Relaxation of a shock in a biased exclusion process with up to 2 particles a site

A particle hops from a site with a to a neighbour with b at rate u(a)v(b) times 3/4 to the right and 1/4 to the left, where u(1…2) = 1, 1 and v(0…1) = 1, 4. Detailed balance makes minus the generator similar to a symmetric H = Σhᵢ on the infinite chain. Bound Δ, the infimum of its positive spectrum over finite changes to the empty chain, the full chain and the kink that is empty on the left and full on the right.

All bounds are rounded outwards (lower ones down, upper ones up). The percentage width comes from the printed bounds, as does the percentage after “more than”, which is rounded up.

By occupations, minus the generator has these nonzero blocks on one bond:
01 10: [[1,−1], [−3,3]]/4, eigenvalues 0, 1
02 11 20: [[1,−1,0], [−12,16,−4], [0,−3,3]]/4, characteristic polynomial x(16x² − 80x + 43), eigenvalues 0, (10 − √57)/4, (10 + √57)/4
12 21: [[1,−1], [−3,3]], eigenvalues 0, 4
The largest eigenvalue of any block is at most 22/5. The slowest blocks on two bonds are
002 011 020 101 110 200: [[1,−1,0,0,0,0], [−12,17,−4,−1,0,0], [0,−3,4,0,−1,0], [0,−3,0,4,−1,0], [0,0,−12,−3,19,−4], [0,0,0,0,−3,3]]/4, characteristic polynomial x(x − 1)(16x² − 80x + 31)(16x² − 96x + 65), eigenvalues 0, (10 − √69)/4, (12 − √79)/4, 1, (10 + √69)/4, …
012 021 102 111 120 201 210: [[5,−4,−1,0,0,0,0], [−12,13,0,−1,0,0,0], [−3,0,4,−1,0,0,0], [0,−12,−12,32,−4,−4,0], [0,0,0,−3,7,0,−4], [0,0,0,−3,0,4,−1], [0,0,0,0,−12,−3,15]]/4, eigenvalues 0, 0.473, 1.08, 1.12, 4.11, …
022 112 121 202 211 220: [[1,−1,0,0,0,0], [−12,20,−4,−4,0,0], [0,−12,16,0,−4,0], [0,−3,0,4,−1,0], [0,0,−12,−12,28,−4], [0,0,0,0,−3,3]]/4, characteristic polynomial x(2x² − 18x + 13)(16x³ − 144x² + 315x − 124), eigenvalues 0, 0.503, (9 − √55)/2, 2.63, 5.87, …

Upper bounds. A lone particle or hole has the band w(1 − (√3/2)cos k), with w = 1 or 4, so Δ ≤ 0.133975. A kink's sector has exactly one zero mode, so by min–max the second level of any truncation is at least Δ. The configurations …00122…, …001022…, …002122…, …0010022…, …0011122…, …0022122… give [[5,−1,−4,0,0,0], [−3,5,0,−1,−1,0], [−12,0,17,0,−1,−4], [0,−3,0,5,0,0], [0,−12,−12,0,37,0], [0,0,−12,0,0,17]]/4, whose lowest level is about 0.102 and whose second is at most 0.898. A droplet, a few particles in the empty chain or holes in the full one, has no zero mode, so its first level counts. It is taken up to translation, at k = 0. Keeping more and more configurations:
sector of | configurations kept | Δ ≤ | seconds, including any abandoned larger truncations
…0022… | 5, 19, 147 | 1.08, 0.564, 0.262 | 0.8
…00122… | 6, 22, 164 | 0.898, 0.467, 0.242 | 0.8
…00200… | 3, 5, 9, 15, 31 | 0.297, 0.266, 0.254, 0.251, 0.251 | 0.06
…002100… | 8, 19, 53, 134, 526 | 0.475, 0.379, 0.353, 0.350, 0.349 | 1
…22022… | 3, 5, 9, 15, 31 | 0.493, 0.444, 0.435, 0.435, 0.435 | 0.05
…220122… | 8, 19, 53, 134, 526 | 0.754, 0.632, 0.607, 0.606, 0.606 | 1

Lower bounds. Let εₘ be the least nonzero level of m consecutive terms with open ends. Terms more than 1 apart commute, so their products are ≥ 0, and ‖h‖ ≤ 22/5. Squaring the block and adding its translates, as Knabe did, then gives Δ ≥ (mεₘ − 22/5)/(m − 1), which no length below makes positive. More flexibly, a semidefinite program makes Σᵢⱼhᵢhⱼ/(m − |i − j|) − γΣhᵢ/m + Y⊗1 − 1⊗Y ≥ 0 on the block, where Y acts on the excited states of m − 1 terms, within each class of strings that they connect. Over all translates Y cancels and only distant products are missing, so H² ≥ γH and Δ ≥ γ.
m | largest matrix | εₘ ≥ | particles in it | unknowns in Y | γ | seconds
2 | 7 | 0.4233 | 2 | 5 | fails (≈ −0.047) | 0.02
3 | 19 | 0.3341 | 2 | 57 | 0.133974 | 0.06
4 | 51 | 0.2810 | 2 | – | not run | 0.02
5 | 141 | 0.2445 | 2 | – | not run | 0.07
6 | 393 | 0.2186 | 2 | – | not run | 0.5

What mattered at m = 3. Each version of that inequality is limited by a worst block state (uncertified), whose products at distance 0, 1, … add up to about the best γ, in units of its energy. With Y = 0 it has 30, 50, 20% of its energy on successive terms, whereas Y forces equal shares.
version | % of its energy in the leading parts of h, by particles n on the bond | products by distance | γ
Y = 0 | n = 2: 71, n = 3: 29 | 1.872, −2.070, 0.0002 | none
no products beyond distance 1 | n = 2: 83, n = 3: 16, n = 1: 1 | 1.3297, −1.2854 | 0.0443
full | n = 1: 100 | 1.000, −0.866, ≈0 | 0.133974

So 0.133974 ≤ Δ ≤ 0.133975, a width of under 0.001% of the upper bound. No kink or droplet has a positive level more than 0.00075% below the lower of the lone particle's and hole's bands.